Anderson's cluster bound for the quantum Blume–Capel model on the infinite simple cubic lattice

Each site is bonded to its six nearest neighbours. For spins 1, H = Σ J SᵢᶻSⱼᶻ + Σ D (Sᵢᶻ)² − Σ h Sᵢˣ. Enclose the ground-state energy per site, e₀, for
  (a) J = −1; D = 1; h = 4
  (b) J = −1; D = 6; h = 8

Bounds are rounded outwards (lower ones down, upper ones up). Percentages come from the rounded numbers as printed.

(a) The lattice contains a square, with bonds 1–2, 1–4, 2–3, 3–4. Let K be the same model on this cluster, with J = −3; D = 1; h = 4. Its couplings total ΣJ = −12, ΣD = 4, Σh = 16, which is what H has for 4 sites, counting half of each bond at a site. The lattice's symmetries reach every site and every bond, so all copies of K add up to a multiple of H. Hence e₀ is at least K's lowest level divided by that number of sites.

To avoid roots, write each coefficient as ψ times √2 for every site with Sᶻ = 0. No off-diagonal element is positive, so by Perron–Frobenius some ground state is nonnegative and has every symmetry. Up to the site permutations (1 2 3 4) and (1 3), and flipping all spins, the amplitudes (with their weights) are ψ₁ on ↑↑↑↑ (2), ψ₂ on ↑↑↑0 (16), ψ₃ on ↑↑↑↓ (8), ψ₄ on ↑↑00 (32), ψ₅ on ↑↑0↓ (32), ψ₆ on ↑↑↓↓ (4), ψ₇ on ↑0↑0 (16), ψ₈ on ↑0↑↓ (16), ψ₉ on ↑000 (64), ψ₁₀ on ↑00↓ (32), ψ₁₁ on ↑0↓0 (16), ψ₁₂ on ↑↓↑↓ (2), ψ₁₃ on 0000 (16). The weight w counts the configurations that share an amplitude, times 2 for each site with Sᶻ = 0. K is symmetric for the squared norm Σ wψ², and ⟨K⟩ = Σ wψ(Kψ)/Σ wψ². On the amplitudes, K acts as
  (Kψ)₁ = −8ψ₁ − 16ψ₂
  (Kψ)₂ = −2ψ₁ − 3ψ₂ − 2ψ₃ − 8ψ₄ − 4ψ₇
  (Kψ)₃ = −4ψ₂ + 4ψ₃ − 8ψ₅ − 4ψ₈
  (Kψ)₄ = −4ψ₂ − ψ₄ − 4ψ₅ − 8ψ₉
  (Kψ)₅ = −2ψ₃ − 4ψ₄ + 3ψ₅ − 2ψ₆ − 4ψ₁₀ − 4ψ₁₁
  (Kψ)₆ = −16ψ₅ + 4ψ₆
  (Kψ)₇ = −4ψ₂ + 2ψ₇ − 4ψ₈ − 8ψ₉
  (Kψ)₈ = −2ψ₃ − 4ψ₇ + 9ψ₈ − 8ψ₁₀ − 2ψ₁₂
  (Kψ)₉ = −4ψ₄ − 2ψ₇ + ψ₉ − 4ψ₁₀ − 2ψ₁₁ − 4ψ₁₃
  (Kψ)₁₀ = −4ψ₅ − 4ψ₈ − 8ψ₉ + 5ψ₁₀
  (Kψ)₁₁ = −8ψ₅ − 8ψ₉ + 2ψ₁₁
  (Kψ)₁₂ = −16ψ₈ + 16ψ₁₂
  (Kψ)₁₃ = −16ψ₉
For any positive ψ, the lowest level is a weighted average of the entry-by-entry ratios Kψ/ψ, as the overlap of ψ with that nonnegative ground state shows. So the least ratio is a lower bound (Barta). ψ = (98, 45, 19, 29, 17, 15, 23, 11, 21, 14, 18, 6, 22) gives Kψ = (−1504, −693, −284, −445, −261, −212, −346, −155, −321, −210, −268, −80, −336), so e₀ ≥ (−77/5)/4 = −3.85.

For an upper bound, give every site the unnormalized amplitudes (7, 4√2, 2) on ↑, 0, ↓, with ⟨Sᶻ⟩ = 9/17, ⟨(Sᶻ)²⟩ = 53/85 and ⟨Sˣ⟩ = 72/85. With 3 bonds per site, e₀ ≤ −3·(9/17)·(9/17) + 53/85 − 4·(72/85) = −1042/289 ≤ −3.6055.

Hence −3.85 ≤ e₀ ≤ −3.6055, a gap of 5.7% of the trial energy's depth below the spectrum's mean (at 2/3).

(b) The lattice contains a square, with bonds 1–2, 1–4, 2–3, 3–4. Let K be the same model on this cluster, with J = −3; D = 6; h = 8. Its couplings total ΣJ = −12, ΣD = 24, Σh = 32, which is what H has for 4 sites.

Now
  (Kψ)₁ = 12ψ₁ − 32ψ₂
  (Kψ)₂ = −4ψ₁ + 12ψ₂ − 4ψ₃ − 16ψ₄ − 8ψ₇
  (Kψ)₃ = −8ψ₂ + 24ψ₃ − 16ψ₅ − 8ψ₈
  (Kψ)₄ = −8ψ₂ + 9ψ₄ − 8ψ₅ − 16ψ₉
  (Kψ)₅ = −4ψ₃ − 8ψ₄ + 18ψ₅ − 4ψ₆ − 8ψ₁₀ − 8ψ₁₁
  (Kψ)₆ = −32ψ₅ + 24ψ₆
  (Kψ)₇ = −8ψ₂ + 12ψ₇ − 8ψ₈ − 16ψ₉
  (Kψ)₈ = −4ψ₃ − 8ψ₇ + 24ψ₈ − 16ψ₁₀ − 4ψ₁₂
  (Kψ)₉ = −8ψ₄ − 4ψ₇ + 6ψ₉ − 8ψ₁₀ − 4ψ₁₁ − 8ψ₁₃
  (Kψ)₁₀ = −8ψ₅ − 8ψ₈ − 16ψ₉ + 15ψ₁₀
  (Kψ)₁₁ = −16ψ₅ − 16ψ₉ + 12ψ₁₁
  (Kψ)₁₂ = −32ψ₈ + 36ψ₁₂
  (Kψ)₁₃ = −32ψ₉
ψ = (40, 43, 24, 53, 33, 23, 47, 26, 66, 41, 46, 15, 94) gives Kψ = (−896, −964, −504, −1187, −714, −504, −1044, −564, −1480, −913, −1032, −292, −2112), so e₀ ≥ (−1056/47)/4 = −264/47 ≥ −5.6171.

For an upper bound, give every site the unnormalized amplitudes (2, 3√2, 2) on ↑, 0, ↓, with ⟨Sᶻ⟩ = 0, ⟨(Sᶻ)²⟩ = 4/13 and ⟨Sˣ⟩ = 12/13. With 3 bonds per site, e₀ ≤ 6·(4/13) − 8·(12/13) = −72/13 ≤ −5.5384.

Hence −5.6171 ≤ e₀ ≤ −5.5384, a gap of 0.83% of the trial energy's depth below the spectrum's mean (at 4).